Be³⁺ at the tip of a cone, m = 2: finding a lower bound with a short, complete proof

An electron moves at distance r from a nucleus of charge 4 fixed at the origin. A hard wall confines it to z ≥ −0.5r. E is the lowest level with angular momentum 2 about the z axis. In atomic units
  H = −∇²/2 + V, with V = −4/r.
A large variational calculation gives E ≈ −0.727679 (computed), and the continuum for this symmetry starts at 0. The task is to prove a lower bound without a basis set.

The configurations are |z| ≤ r with z ≥ −0.5r. The lowest state is unique and has no nodes beyond those that its symmetry forces, so it is χ times a function of r and z, where χ = (x + iy)². As ∇²χ = 0, ∇²(χf) = χΔf, where Δf = ∇²f + 2∇χ·∇f/χ. Then
  |∇r|² = 1, |∇z|² = 1, ∇r·∇z = z/r, Δr = 6/r, Δz = 0.

The local energy of φ = χ exp(−S) is
  W = Hφ/φ = V + ΔS/2 − |∇S|²/2.
For any state ψ of this form, integration by parts gives ⟨ψ|H − W|ψ⟩ = ∫|∇ψ − ψ∇φ/φ|²/2 ≥ 0, so E ≥ inf W (Barta's inequality). Here S must be finite inside the region. It may have cusps, but no kink across a surface, which would add a delta function to W. To be checked by hand, the proof must be short, so allow at most 20 terms in the numerator of W minus a constant, as one fraction in r and z. Limits are for ε → 0⁺. Proved bounds are rounded outwards.

A beam search adds simple terms to S one at a time, within that limit, with constants sized from the variational calculation. At each step it keeps up to three forms of S, judged by their gap to the computed E and the length of the numerator, and in all it tries about 30. The steps below retrace the start of the winning form, and show in hindsight that all but the last fall short of the final bound. Each new term is compared with others that are picked afterwards, from those that do clearly worse, or from the best few of those that are too long for the search.

Start with S = αr + β ln(r) + γ ln(0.5r + z), for which
  W = 5β/(2r²) + (3α − 4)/r + 3γ/(2r(0.5r + z)) − (4γ² + 5γ)/(8(0.5r + z)²) − γz/(2r(0.5r + z)²) − (β/r + α + 0.5γ/(0.5r + z))²/2 − γz(β/r + α + 0.5γ/(0.5r + z))/(r(0.5r + z)).
A search over simple configurations finds a few that bound inf W from above.
  At r = ε, z = ε (at the origin, along +z), ε²W tends to C₁ = −β²/2 − βγ − γ²/2 + 5β/2 + γ/2, which must not be negative.
  At r = 1/ε, z = 1/ε (far away, along +z), W tends to W₁ = −α²/2.
  At r = 2.5, z = 0 (at 90° to +z), W is W₂ = −α²/2 − 2αβ/5 − 2αγ/5 − 2β²/25 − 4βγ/25 − 2γ²/5 + 6α/5 + 2β/5 + 2γ/25 − 8/5.
So inf W ≤ W₁/12 + 11W₂/12 + C₁/89 = −α²/2 − 11αβ/30 − 11αγ/30 − 527β²/6675 − 1054βγ/6675 − 497γ²/1335 + 11α/10 + 527β/1335 + 527γ/6675 − 22/15, which is concave. Whatever the coefficients, that is at most −0.775.

Some candidates for a term δf, with all the coefficients optimized (computed):
  f | terms in the numerator | best δ | inf W
  1/(10 + r + z) | 39 | −8.9 | −0.779
  z³/r³ | 15 | −0.22 | −0.787
  ln(5 + r) | 15 | no gain (meaning under about 1% of what is left to gain)
  ln(r + z) | 12 | 0.62 | −0.737
  r² | 15 | no gain
The winning form has f = ln(r + z), for which Δf = 4/(r(r + z)), so that S = αr + β ln(r) + γ ln(0.5r + z) + δ ln(r + z).
The winning form has one more term, r/(r + z), which raises inf W to about −0.72815 (computed). But no short proof is found beyond this step, so stop here.
This step's optimum has α ≈ 1.21, β ≈ −0.0607, γ ≈ −0.859 and δ ≈ 0.625. To leave room to round the coefficients, aim for E ≥ −0.738. No short proof of that is found, nor of E ≥ −0.74, so settle for E ≥ −0.745.

Round the coefficients to fractions one at a time, optimizing the rest again. Repeat with larger denominators, and keep the shortest proof found. With S = 61r/50 − ln(r)/25 − 43 ln(0.5r + z)/50 + 31 ln(r + z)/50,
  ∂S/∂r = −1/(25r) + 61/50 + 31/(50(r + z)) − 43/(100(0.5r + z)) = (−14r² + 13rz − 4z² + 61r³ + 183r²z + 122rz²)/(50r(r + 2z)(r + z))
  ∂S/∂z = 31/(50(r + z)) − 43/(50(0.5r + z)) = −(55r + 24z)/(50(r + 2z)(r + z))
  ΔS = −1/(5r²) + 183/(25r) + 93/(25r(r + z)) − 31/(25(r + z)²) − 31z/(25r(r + z)²) − 129/(50r(0.5r + z)) + 43/(40(0.5r + z)²) + 43z/(50r(0.5r + z)²)
Multiply W + 0.745 by D = 5000r²(r + 2z)²(r + z)², which is positive, one part at a time:
  D(V + 0.745) = −20000r⁵ − 120000r⁴z − 260000r³z² − 240000r²z³ − 80000rz⁴ + 3725r⁶ + 22350r⁵z + 48425r⁴z² + 44700r³z³ + 14900r²z⁴
  DΔS/2 = 3550r⁴ + 6500r³z + 6550r²z² + 1600rz³ − 2000z⁴ + 18300r⁵ + 109800r⁴z + 237900r³z² + 219600r²z³ + 73200rz⁴
  D|∇S|²/2 = (−14r² + 13rz − 4z² + 61r³ + 183r²z + 122rz²)² − 2z(55r + 24z)(−14r² + 13rz − 4z² + 61r³ + 183r²z + 122rz²) + r²(55r + 24z)²
    = 3221r⁴ + 3816r³z + 99r²z² − 288rz³ + 208z⁴ − 1708r⁵ − 10248r⁴z − 22204r³z² − 20496r²z³ − 6832rz⁴ + 3721r⁶ + 22326r⁵z + 48373r⁴z² + 44652r³z³ + 14884r²z⁴
  N = D(W + 0.745) = 329r⁴ + 2684r³z + 6451r²z² + 1888rz³ − 2208z⁴ + 8r⁵ + 48r⁴z + 104r³z² + 96r²z³ + 32rz⁴ + 4r⁶ + 24r⁵z + 52r⁴z² + 48r³z³ + 16r²z⁴
Put z = 3rv/2 − r/2, with r ≥ 0 and 0 ≤ v ≤ 1. Then
  N = 225.75r⁴ − 1870.5r⁴v + 690.75r⁴v² + 18r⁵v² + 21276r⁴v³ + 9r⁶v² + 108r⁵v³ − 11178r⁴v⁴ + 54r⁶v³ + 162r⁵v⁴ + 81r⁶v⁴
Rounding each coefficient down gives N ≥ Q, where
  Q = r⁴Q₁
  Q₁ = 225 − 1880v + 690v² + 18rv² + 21200v³ + 9r²v² + 108rv³ − 11200v⁴ + 54r²v³ + 162rv⁴ + 81r²v⁴
    = 225(1 − 5v)²(1 − v²) + 370v(1 − 6v)²(1 − v) + 100v² + 18rv² + 1190v³ + 9r²v² + 108rv³ + 7745v⁴ + 54r²v³ + 162rv⁴ + 81r²v⁴
In the final forms, every term is a product of squares and of factors that are nonnegative in the allowed ranges, so W ≥ −0.745 everywhere, and E ≥ −0.745.